Torsional levels of dichloro(fluoromethyl)silane

Let φ be the H–Si–C–F dihedral angle of dichloro(fluoromethyl)silane (SMILES FC[SiH](Cl)Cl). In cm⁻¹, on 2π-periodic functions,

H = −(d/dφ)F(d/dφ) + V, F = 0.909 + 0.007 cos φ − 0.108 cos 2φ,
V = 502 − 205 cos φ − 10 cos 2φ + 399 cos 3φ.

V was fitted to MP2/def2-TZVP energies along a relaxed scan (rms error 1 cm⁻¹), and F to the inverse reduced moment of inertia; the rounded numbers define H. Let E₀ < E₁ < … be the levels whose states are even in φ. Bound the ground level E₀ and the spacings above it, and find what they prove about the shape of dichloro(fluoromethyl)silane. All claims are about this model, not about experiment.

Bounds, including derived ones, the tabulated min U and any figure marked "at least" or "at most", are rounded outwards (lower ones down, upper ones up). Percentages come from the printed numbers.

Between 0° and 180°, V peaks at 0° (686.0) and 122° (1012.0). The well at 57° has V = 0.328 and V″ = 3640.99, so its harmonic quantum is √(2·0.956585·3640.99) = 83.462 and its harmonic ground level 42.059. The well at 180° has V = 298.000 and V″ = 3426.00, so its harmonic quantum is √(2·0.794000·3426.00) = 73.760 and its harmonic ground level 334.880.

For any S(φ), Barta's inequality with exp S gives E₀ ≥ min U, where U = V − (FS′)′ − FS′². A cosine series S makes U a polynomial in cos φ, whose minimum is checked by Sturm's theorem.

S = 19.4 cos φ − 8.6 cos 2φ gives U ≈ 187.5 + 115.2 cos φ + 158.2 cos 2φ + 75.5 cos 3φ + 126.8 cos 4φ + 18.5 cos 5φ − 8.0 cos 6φ, with the minima 23.4 at 56° and 33.1 at 128°.

S = −3.922 cos φ + 3.367 cos 2φ − 5.61 cos 3φ gives a U with the minima 40.12 at 51°, 40.12 at 64° and 159 at 154°.

S = 16.652 cos φ − 9.314 cos 2φ − 0.61 cos 3φ − 1.199 cos 4φ gives a U with the minima 40.540 at 51°, 40.536 at 63° and 40.605 at 150°.

cosines in S | best min U found | distance to the upper bound 41.440002, relative to the zero-point energy 41.1 | time
1 | 0.3 | 100% | 60 ms
2 | 23.4 | 44% | 90 ms
3 | 40.1 | 3.3% | 200 ms
4 | 40.53 | 2.2% | 200 ms
6 | 41.362 | 0.19% | 400 ms
8 | 41.426 | 0.034% | 500 ms
12 | 41.43921 | 0.0019% | 1.5 s

Excited levels need another argument. Keep cos mφ for m ≤ M. Within the omitted waves H ≥ 0.794m², and only the first 3 of them couple back, so a finite matrix bounds every level from below. That floor passes E₄ only from m ≈ √(334.6/0.794) = 20.5. The upper ends are Ritz values, and the results after this table use M = 42. Rows that would repeat the one above are left out.

M | E₀ | E₄ | time
6 | [−96, 79] | [96, 639] | 6 ms
12 | [−3, 45] | [167, 360] | 10 ms
18 | [41.26, 41.50] | [233, 335] | 10 ms
24 | [41.43973, 41.44024] | [334.5628, 334.5662] | 20 ms
30 | [41.440001, 41.440002] | [334.565796, 334.565800] | 20 ms
36 | [41.440001, 41.440002] | [334.565798, 334.565799] | 40 ms

In this table Barta's bound with 4 cosines is passed at M = 18. The lowest harmonic level, 42.059, is too high by at least 0.61.

With E₁ in [122.5261, 122.5262], the spacing E₁ − E₀ is 81.086 to 81.087. The same truncation works in the other sector, where the bounds are subtracted before rounding. Among sin mφ, the lowest level is at most 2×10⁻⁹ above E₀. E₀ is about 644.6 below the lowest peak, at 0°.

Which levels belong to the well at 180°? A Ritz vector's residual, over the certified distance to the neighbouring levels, bounds the error in any probability (Davis–Kahan), here by 7×10⁻⁶. The weights from 122° to 180°, with its symmetric images, are:

level | energy | weight
E₀ | [41.440001, 41.440002] | ≤ 0.001
E₁ | [122.5261, 122.5262] | ≤ 0.001
E₂ | [201.1430, 201.1431] | ≤ 0.001
E₃ | [277.1673, 277.1674] | ≤ 0.001
E₄ | [334.565798, 334.565799] | ≥ 0.999

So E₄ is the first of these levels to lie mostly in that range, and it is below the well's rim, 1012.0. That conformer of dichloro(fluoromethyl)silane is 293.12 to 293.13 cm⁻¹ above the ground level. Against the well at 57°, the minima alone would say 297.67, and the harmonic levels 292.82.

Gaps and ratios use the printed bounds unless stated. Intermediate decimals and uncertified values are each rounded from full precision, but the harmonic levels and the differences between wells use the printed ones.